Five spin-polarized electrons on Haldane's sphere at 2l = 12 with Coulomb repulsion

N = 5 spin-polarized electrons share the 13 orbitals of one Landau level on a sphere, a finite shell with l = 6. That is the value 2l = 3 N − 3 of Laughlin's ν = 1/3 state. With n_m the number of pairs of angular momentum 2l − m (m odd), and Haldane's pseudopotentials V_m as coefficients,
H = 0.4868 n₁ + 0.3176 n₃ + 0.2622 n₅ + 0.2351 n₇ + 0.2206 n₉ + 0.2136 n₁₁.
These are the rounded values for 1/r (in units of e²/εℓ) in the n = 0 Landau level, with r the chord in magnetic lengths ℓ and radius √6. There is no neutralizing background. Bound the ground-state energy E.

Bounds are rounded outwards (lower ones down, upper ones up), and the certificate's constant down. Gaps come from the printed numbers, and the shares of the excess are rounded to sum to 100%.

The 6 numbers n_m ≥ 0 sum to 10. Spread evenly over the pair states they give 3.3250, the mean energy of all 1,287 states. The occupations 1000011100001 of the L_z orbitals give E ≤ 3.0169. An unrestricted determinant (50 ms) gives E ≤ 2.9650. The best vector in 73 occupation states (10 ms) gives E ≤ 2.8054. Gaps to the best upper bound are given as shares of the 0.5196 gained below that mean.

Minimizing ⟨H⟩ over mean n_m, under conditions that every state obeys, bounds E from below. The rank-k density multipole has the square G_k = 5 + 2 Σ R_k(m) n_m ≥ 0, where the 6j symbol in R_k(m) = 13(−1)^m{6 6 12−m; 6 6 k} makes it a polynomial in x = (12 − m)(13 − m)/84 − 1: R₁ = x, R₂ = (84 x² + x − 28)/55.
With G₁ alone, the minimum 2.7360 has n₃ = 35/17 and n₅ = 135/17, where R₁ ≈ 0.071, −0.333 and G₁ = 0. Dually, with rounded multipliers, every V_m ≥ 0.3078 + 0.1369 R₁, and Σ R_k n_m ≥ −2.5, so E ≥ 10·0.3078 − 2.5·0.1369 ≥ 2.7357.
With G₁ and G₂ alone, the minimum 2.7847 has n₃ ≈ 4.02, n₅ ≈ 4.74 and n₁₁ ≈ 1.24, where R₂ ≈ −0.500, −0.345, 0.929 and G₁ = G₂ = 0. Dually, again with rounded multipliers, every V_m ≥ 0.3259 + 0.1515 R₁ + 0.0383 R₂, so E ≥ 10·0.3259 − 2.5·0.1898 ≥ 2.7845.
Each row gives the bound, and the multipole that its minimum violates most, both from unrounded n_m.
conditions | E ≥ | gap | worst multipole | time
G_k, k ≤ 1 | 2.7360 | 13% | G₂ = −2.5 | <1 ms
G_k, k ≤ 2 | 2.7847 | 4.0% | all ≥ 0 | <1 ms
Onsager's choice, subtracting the potential's own multipole expansion, gives 1.8099 (gap 192%).

A rounded certificate for the full linear program subtracts
0.0757 G₁ + 0.0191 G₂
from H, leaving the constant −0.474000 and pair energies ≥ 0.325863. So E ≥ 10·0.325863 − 0.474000 ≥ 2.7846. The best trial state's excess of 0.0208 over that sits, by unrounded values, in G₂ (76%), n₇ (13%) and n₉ (9%), with the other 2% in smaller terms. The unrounded certificate, which isn't printed, proves the stronger 2.7847.

For cubic O, O†O + OO† has no three-body part, so it constrains the n_m too. Its positivity for O = a†a†a† (T1: 13 blocks up to 2×2, 20 ms) gives 2.7855 (gap 3.8%). Adding O = a†a†a (T2: 17 blocks up to 6×6, 40 ms) gives 2.8001 (gap 1.0%). In all, 2.8001 ≤ E ≤ 2.8054, with the lower bound from the run with T2, whose own certificate isn't printed.

The mean n_m at each optimum, and the structure factor from all the unrounded n_m (uncertified):
m | x | spread evenly | linear program | + T1, T2 | best trial
1 | 0.57 | 2.95 | 0 | 0.00 | 0.004
3 | 0.07 | 2.44 | 4.02 | 4.88 | 5.08
5 | −0.33 | 1.92 | 4.74 | 2.60 | 2.21
7 | −0.64 | 1.41 | 0 | 1.14 | 1.17
9 | −0.86 | 0.90 | 0 | 0.84 | 1.03
11 | −0.98 | 0.38 | 1.24 | 0.54 | 0.51
G_k/5 for k = 1, …, 12, linear program: 0, 0, 1.12, 2.07, 0.39, 1.12, 0.86, 0.43, 0.08, 0.26, 1.11, 0.56.
+ T1, T2: 0.00, 0.12, 1.02, 1.70, 1.19, 0.79, 0.49, 0.37, 0.41, 0.56, 0.72, 0.63.
Best trial: 0.00, 0.17, 0.94, 1.70, 1.30, 0.72, 0.44, 0.35, 0.45, 0.63, 0.69, 0.61.

Adding ⟨H⟩ ≤ 2.8055 (just above the upper bound) and extremizing each quantity proves that every ground state has ⟨n₁⟩ ≤ 0.07, 4.66 ≤ ⟨n₃⟩ ≤ 5.18, 7.60 ≤ ⟨G₄⟩ ≤ 10.00 and G₁ ≤ 0.0725. As L(L + 1) = 42 G₁, its angular momentum is L ≤ 1, out of a possible 20.